Bounds on the spread of a 2π hole in FBeCl

FBeCl is linear, in the order F–Be–Cl along z. It has F–Be = 1.39 Å and Be–Cl = 1.81 Å. Ĥ is the Coulomb Hamiltonian of 10 electrons (20 more are frozen) in 9 orbitals: 2π⁴ 9σ² 3π⁴ of Hartree–Fock (RHF) in cc-pVDZ, and the 4 virtual combinations closest to the ANO-RCC-MB space. Its rounded integrals define a finite-basis problem, not the continuum one. Energies are in eV, with totals counted from E(RHF) = −573.744 Eh. The Fock levels are 2π −17.45 (94% on F), 9σ −15.12 (89% on Cl), 3π −13.10 (94% on Cl), 4π 4.88 (89% on Be), 10σ 5.24 (81% on Be) and 11σ 15.31 (73% on Be). Percentages are uncertified weights of orbitals on atoms and, below, of vectors in excitations i → a of the RHF determinant (only the largest are listed).

ψ is the lowest of 1386 ¹A₁ states (in C₂v). An electron is suddenly removed from 2π. Bound the probability F(t) that the ion is left less than t above ψ, from k Lanczos steps on the normalized hole state. Their diagonal and off-diagonal elements a_k and b_k are fixed by its first 2k energy moments (ψ comes from an untimed, verified diagonalization). Bounds are rounded outwards. Widths are taken from the printed bounds; other table entries, intermediate steps and diagnostics use unrounded values.

The 2π spin orbital has occupation 0.9971, and its hole spreads over 2212 ²B₂ states with mean a₁ = 17.748, against Koopmans' 17.45. The variance, b₁² = 6.186², is 85% 2π² → 4π and 7.8% 2π 3π → 4π. By Cantelli, F(10) ≤ 6.186²/(6.186² + 7.748²) ≈ 0.390 and F(34) ≥ 16.252²/(6.186² + 16.252²) ≈ 0.873.

With a₂ = 41.676 and b₂ = 8.959, the orthonormal polynomials at t = 22 are p₁ = 4.252/6.186 = 0.6874 and p₂ = (−19.676×0.6874 − 6.186)/8.959 = −2.2002. So a line at 22 can hold at most 1/(1 + 0.6874² + 2.2002²) ≈ 0.159. It does so when the Lanczos matrix is extended to 3×3 with the diagonal element 22 − 8.959×0.6874/(−2.2002) ≈ 24.8, which gives the rounded weights 0.8038 at 15.6, 0.1584 at 22 and 0.0377 at 46.7. By the Chebyshev–Markov–Stieltjes inequalities, its weight below t, without and with that line, encloses the true one: F(22) is in [0.803, 0.963]. No gap is needed.

The chain goes on with (a, b) = (65.4, 23.5), (52.0, 20.9), …, and 32 steps take 180 ms. The table bounds F(t), and its last row the most that any cell of a fine partition of the energy axis can hold:
t | k = 1 | k = 2 | k = 4 | k = 8 | k = 16 | k = 32
10 | [0, 0.390] | [0, 0.061] | [0, 0.005] | [0, 0.001] | [0, 0.001] | [0, 0.001]
14 | [0, 0.732] | [0, 0.363] | [0, 0.060] | [0, 0.004] | [0, 0.002] | [0, 0.001]
16 | [0, 0.927] | [0, 0.915] | [0, 0.888] | [0, 0.780] | [0, 0.139] | [0, 0.001]
18 | [0.001, 1] | [0.347, 0.959] | [0.795, 0.939] | [0.904, 0.927] | [0.922, 0.924] | [0.922, 0.923]
20 | [0.116, 1] | [0.682, 0.961] | [0.887, 0.940] | [0.915, 0.929] | [0.922, 0.924] | [0.922, 0.923]
22 | [0.320, 1] | [0.803, 0.963] | [0.907, 0.942] | [0.918, 0.933] | [0.922, 0.924] | [0.922, 0.923]
26 | [0.640, 1] | [0.882, 0.967] | [0.920, 0.948] | [0.921, 0.946] | [0.922, 0.942] | [0.928, 0.931]
34 | [0.873, 1] | [0.922, 0.983] | [0.929, 0.969] | [0.938, 0.958] | [0.945, 0.950] | [0.945, 0.947]
any one line | ≤ 1 | ≤ 0.96 | ≤ 0.94 | ≤ 0.93 | ≤ 0.93 | ≤ 0.93

Diagonalization (uncertified) finds the main lines 0.92 at 16.09 (91% 2π hole), 0.012 at 27.23 (33% 2π 9σ → 10σ), 0.011 at 39.85 (68% 2π² → 4π) and 0.023 at 42.11 (74% 2π² → 4π). By k = 32, at least 7% of the 2π hole is provably outside its strongest line.

For each hole, the same bounds on F at a window's two ends bound the weight in it:
hole | occupation | a₁ | b₁ | k | heaviest Ritz line | window | weight in it
2π | 0.997 | 17.75 | 6.19 | 32 | 0.922 at 16.09 | 14 to 18 | [0.921, 0.923]
9σ | 0.996 | 15.35 | 2.85 | 32 | 0.968 at 14.84 | 13 to 17 | [0.967, 0.968]
3π | 0.997 | 13.31 | 3.18 | 32 | 0.963 at 12.70 | 11 to 15 | [0.962, 0.964]